Stacking of close-packed layers, with J₁, J₂, J₃, J₄, K and L

An infinite stack of close-packed layers has each layer in position A, B or C, unlike the one below. Let σᵢ = +1 if the step to layer i is A→B, B→C or C→A, and −1 otherwise. The energy is the sum over i of w = −J₁σᵢ₋₁σᵢ − J₂σᵢ₋₂σᵢ − J₃σᵢ₋₃σᵢ − J₄σᵢ₋₄σᵢ − Kσᵢ₋₄σᵢ₋₃σᵢ₋₁σᵢ − Lσᵢ₋₅σᵢ₋₄σᵢ₋₁σᵢ. Bound the least energy per layer, E₀, over all sequences, for (J₁, J₂, J₃, J₄, K, L) = (4, −5, −3, −3, −4, −2), (2, −9, −1, −4, 1, −6) and (−2, −1, 2, 2, −2, −2).

Call a layer h if its two neighbours have the same position, and c otherwise. Then σ changes sign exactly at the h layers, so the letters fix every term. A sequence is a walk v → v′ on 16 states, the last four symbols, and w(x) is the cost of appending x. For any function u, u(v′) − u(v) telescopes, so E₀ ≥ min [w + u(v′) − u(v)] over all steps. Any cycle's mean cost is an upper bound, and the best u reaches the minimum mean cycle.

For (4, −5, −3, −3, −4, −2), no step is cheaper than appending c to hhch, so E₀ ≥ −4 − 5 − 3 + 3 − 4 − 2 = −15. Howard's policy iteration chooses one step p from each state, at first the cheapest. It keeps the best cycle, reroutes the states that miss it, and solves u(v) = w − (cycle mean) + u(v′) along p. The next round takes the steps of least w + u(v′). The table gives each round's p, after rerouting, and its u.

v | w(c) | w(h) | p₁ | u₁ | p₂ | u₂
cccc | 13 | −13 | h | −22/3 | h | −22/3
ccch | −9 | 9 | c | 0 | c | 0
cchc | 1 | −1 | h | 10/3 | h | 10/3
cchh | 3 | −3 | h | −14/3 | h | −14/3
chcc | −1 | 1 | c | 4/3 | c | 4/3
chch | −11 | 11 | c | −4/3 | c | −4/3
chhc | −1 | 1 | c | 2 | h | 4/3
chhh | −11 | 11 | c | −22/3 | c | −22/3
hccc | 9 | −9 | h | −10/3 | h | −10/3
hcch | −13 | 13 | c | −4 | c | −4
hchc | −3 | 3 | c | 4 | c | 4
hchh | −1 | 1 | c | 20/3 | h | −2/3
hhcc | −5 | 5 | c | −8/3 | c | −8/3
hhch | −15 | 15 | c | −16/3 | c | −16/3
hhhc | −5 | 5 | c | −2 | c | −2
hhhh | −15 | 15 | c | −34/3 | c | −34/3

Gaps are relative to the full range of the energy per layer, from the minimum to the maximum mean cycle, 62/3.
Round 1: repeating (chccch) = 18R gives E₀ ≤ −17/3. The worst step, hchh → chhh, gives E₀ ≥ 1 − 22/3 − 20/3 = −13, a gap of 35%.
Round 2: repeating (chccch) = 18R gives E₀ ≤ −17/3. Take u = u₂. Then no excess Δ = w + u(v′) − u(v) + 17/3 is negative:

v | u | Δ(c) | Δ(h)
cccc | −22/3 | 56/3 | 0
ccch | 0 | 0 | 10
cchc | 10/3 | 14/3 | 0
cchh | −14/3 | 44/3 | 0
chcc | 4/3 | 0 | 4/3
chch | −4/3 | 0 | 52/3
chhc | 4/3 | 2/3 | 0
chhh | −22/3 | 0 | 38/3
hccc | −10/3 | 32/3 | 0
hcch | −4 | 0 | 18
hchc | 4 | 0 | 10/3
hchh | −2/3 | 20/3 | 0
hhcc | −8/3 | 0 | 28/3
hhch | −16/3 | 0 | 76/3
hhhc | −2 | 0 | 22/3
hhhh | −34/3 | 0 | 62/3

Δ vanishes along chch → hchc → chcc → hccc → ccch → cchc → chch, which repeats (ccchch), the polytype 18R with layers ABCABACABCACBCABCB, so E₀ = (J₂ + J₃ + J₄ + K − J₁ − L)/3 = −17/3. No other cycle ties. A cheapest fault, …(ccchch) cchch (ccchch)…, pays 4/3 on chcc → hcch. Now vary J₃ alone. As E₀ is concave, certificates at the crossings and limits (not shown) prove the whole table.

a ground state | E₀ | range
(cch) = 6H | (3J₃ − 2)/3 | J₃ ≤ −22/3
(cchch) = 15R | (3J₃ − 18)/5 | −22/3 ≤ J₃ ≤ −4
(ccchch) = 18R | (J₃ − 14)/3 | −4 ≤ J₃ ≤ 2
(ch) = 4H | −4 | 2 ≤ J₃ ≤ 10/3
(chchh) = 10H | (−10 − 3J₃)/5 | 10/3 ≤ J₃ ≤ 10
(chh) = 9R | 2 − J₃ | J₃ ≥ 10

For (2, −9, −1, −4, 1, −6), no step is cheaper than appending c to hcch, so E₀ ≥ −2 − 9 − 1 − 4 − 1 − 6 = −23.

v | w(c) | w(h) | p₁ | u₁ | p₂ | u₂
cccc | 17 | −17 | h | −46/5 | h | −6
ccch | −11 | 11 | c | −8/5 | c | 0
cchc | 7 | −7 | h | 0 | h | 0
cchh | −1 | 1 | c | −68/5 | c | −4
chcc | 11 | −11 | h | −76/5 | h | −12
chch | −1 | 1 | c | −12/5 | h | −4
chhc | 17 | −17 | h | −22 | h | −14
chhh | −7 | 7 | c | −38/5 | c | 2
hccc | 5 | −5 | h | 14/5 | h | 6
hcch | −23 | 23 | c | −68/5 | c | −12
hchc | −5 | 5 | c | −54/5 | c | −6
hchh | −13 | 13 | c | −128/5 | c | −16
hhcc | −1 | 1 | c | 56/5 | h | 0
hhch | −13 | 13 | c | −72/5 | c | −8
hhhc | 5 | −5 | h | −10 | h | −2
hhhh | −19 | 19 | c | −98/5 | c | −10

Gaps are relative to the full range, 30.
Round 1: repeating (hcchc) = 15R gives E₀ ≤ −47/5. The worst step, hhcc → hcch, gives E₀ ≥ 1 − 68/5 − 56/5 = −119/5, a gap of 48%.
Round 2: repeating (hhchcchc) = 8H gives E₀ ≤ −11. Take u = u₂. Then no excess Δ = w + u(v′) − u(v) + 11 is negative:

v | u | Δ(c) | Δ(h)
cccc | −6 | 28 | 0
ccch | 0 | 0 | 18
cchc | 0 | 6 | 0
cchh | −4 | 0 | 18
chcc | −12 | 40 | 0
chch | −4 | 8 | 0
chhc | −14 | 42 | 0
chhh | 2 | 0 | 6
hccc | 6 | 4 | 0
hcch | −12 | 0 | 42
hchc | −6 | 0 | 18
hchh | −16 | 0 | 42
hhcc | 0 | 16 | 0
hhch | −8 | 0 | 16
hhhc | −2 | 18 | 0
hhhh | −10 | 0 | 30

Δ vanishes along hhch → hchc → chcc → hcch → cchc → chch → hchh → chhc → hhch, which repeats (cchchhch), the polytype 8H with layers ABCACBCB, so E₀ = (J₂ − K + 2L)/2 = −11. No other cycle ties. A cheapest fault, …(cchchhch) cchcchchhch (cchchhch)…, pays 6 on cchc → chcc. Now vary J₂ alone.

a ground state | E₀ | range
(ch) = 4H | 11 + J₂ | J₂ ≤ −75/2
(cchch) = 15R | (3J₂ − 20)/5 | −75/2 ≤ J₂ ≤ −25
(cchchhch) = 8H | (J₂ − 13)/2 | −25 ≤ J₂ ≤ 1
(cccchhhh) = 24R | (−11 − J₂)/2 | 1 ≤ J₂ ≤ 27
(c) = 3C | 8 − J₂ | J₂ ≥ 27

For (−2, −1, 2, 2, −2, −2), no step is cheaper than appending h to cchc, so E₀ ≥ −2 − 1 − 2 − 2 − 2 − 2 = −11.

v | w(c) | w(h) | p₁ | u₁ | p₂ | u₂ | p₃ | u₃
cccc | 3 | −3 | h | 6/5 | h | −18/5 | h | −18/5
ccch | 9 | −9 | h | 4/5 | h | −4 | h | −4
cchc | 11 | −11 | h | −38/5 | h | −38/5 | h | −38/5
cchh | 1 | −1 | h | 32/5 | c | 8/5 | c | 8/5
chcc | 3 | −3 | h | 6/5 | h | 6/5 | h | 2/5
chch | 1 | −1 | h | 0 | h | 0 | h | 0
chhc | 3 | −3 | h | −14/5 | h | −14/5 | h | −14/5
chhh | 1 | −1 | h | 4 | h | 4 | h | 4
hccc | −1 | 1 | c | 18/5 | c | −6/5 | c | −6/5
hcch | 5 | −5 | c | 4/5 | c | 4/5 | h | 0
hchc | 7 | −7 | h | −18/5 | h | −18/5 | h | −18/5
hchh | −3 | 3 | c | −12/5 | c | −12/5 | c | −12/5
hhcc | −1 | 1 | c | 6 | h | 26/5 | c | 6/5
hhch | −3 | 3 | c | −16/5 | c | −16/5 | c | −16/5
hhhc | −1 | 1 | h | 6/5 | h | 6/5 | h | 6/5
hhhh | −3 | 3 | c | 8/5 | c | 8/5 | c | 8/5

Gaps are relative to the full range, 47/5.
Round 1: repeating (hchch) = 10H gives E₀ ≤ −17/5. The worst step, cchh → chhc, gives E₀ ≥ 1 − 14/5 − 32/5 = −41/5, a gap of 51%.
Round 2: repeating (hchch) = 10H gives E₀ ≤ −17/5. The worst step, hhcc → hccc, gives E₀ ≥ −1 − 6/5 − 26/5 = −37/5, a gap of 43%.
Round 3: repeating (hchch) = 10H gives E₀ ≤ −17/5. Take u = u₃. Then no excess Δ = w + u(v′) − u(v) + 17/5 is negative:

v | u | Δ(c) | Δ(h)
cccc | −18/5 | 32/5 | 0
ccch | −4 | 44/5 | 0
cchc | −38/5 | 112/5 | 0
cchh | 8/5 | 0 | 24/5
chcc | 2/5 | 24/5 | 0
chch | 0 | 4/5 | 0
chhc | −14/5 | 52/5 | 0
chhh | 4 | 8/5 | 0
hccc | −6/5 | 0 | 8/5
hcch | 0 | 4/5 | 0
hchc | −18/5 | 72/5 | 0
hchh | −12/5 | 0 | 64/5
hhcc | 6/5 | 0 | 16/5
hhch | −16/5 | 0 | 36/5
hhhc | 6/5 | 12/5 | 0
hhhh | 8/5 | 0 | 32/5

Δ vanishes along hchh → chhc → hhch → hchc → chch → hchh, which repeats (chchh), the polytype 10H with layers ABCBABACAB, so E₀ = (J₁ + 3J₂ − 3J₃ − J₄ − K + 3L)/5 = −17/5. No other cycle ties. A cheapest fault, …(chchh) chchchh (chchh)…, pays 4/5 on chch → hchc. Now vary J₃ alone.

a ground state | E₀ | range
(h) = 2H | 1 + J₃ | J₃ ≤ −6
(cchch) = 15R | (3J₃ − 7)/5 | −6 ≤ J₃ ≤ −7/2
(cchhhh) = 18R | (J₃ − 7)/3 | −7/2 ≤ J₃ ≤ −2
(ch) = 4H | −3 | −2 ≤ J₃ ≤ 4/3
(chchh) = 10H | (−11 − 3J₃)/5 | 4/3 ≤ J₃ ≤ 8
(chh) = 9R | 1 − J₃ | J₃ ≥ 8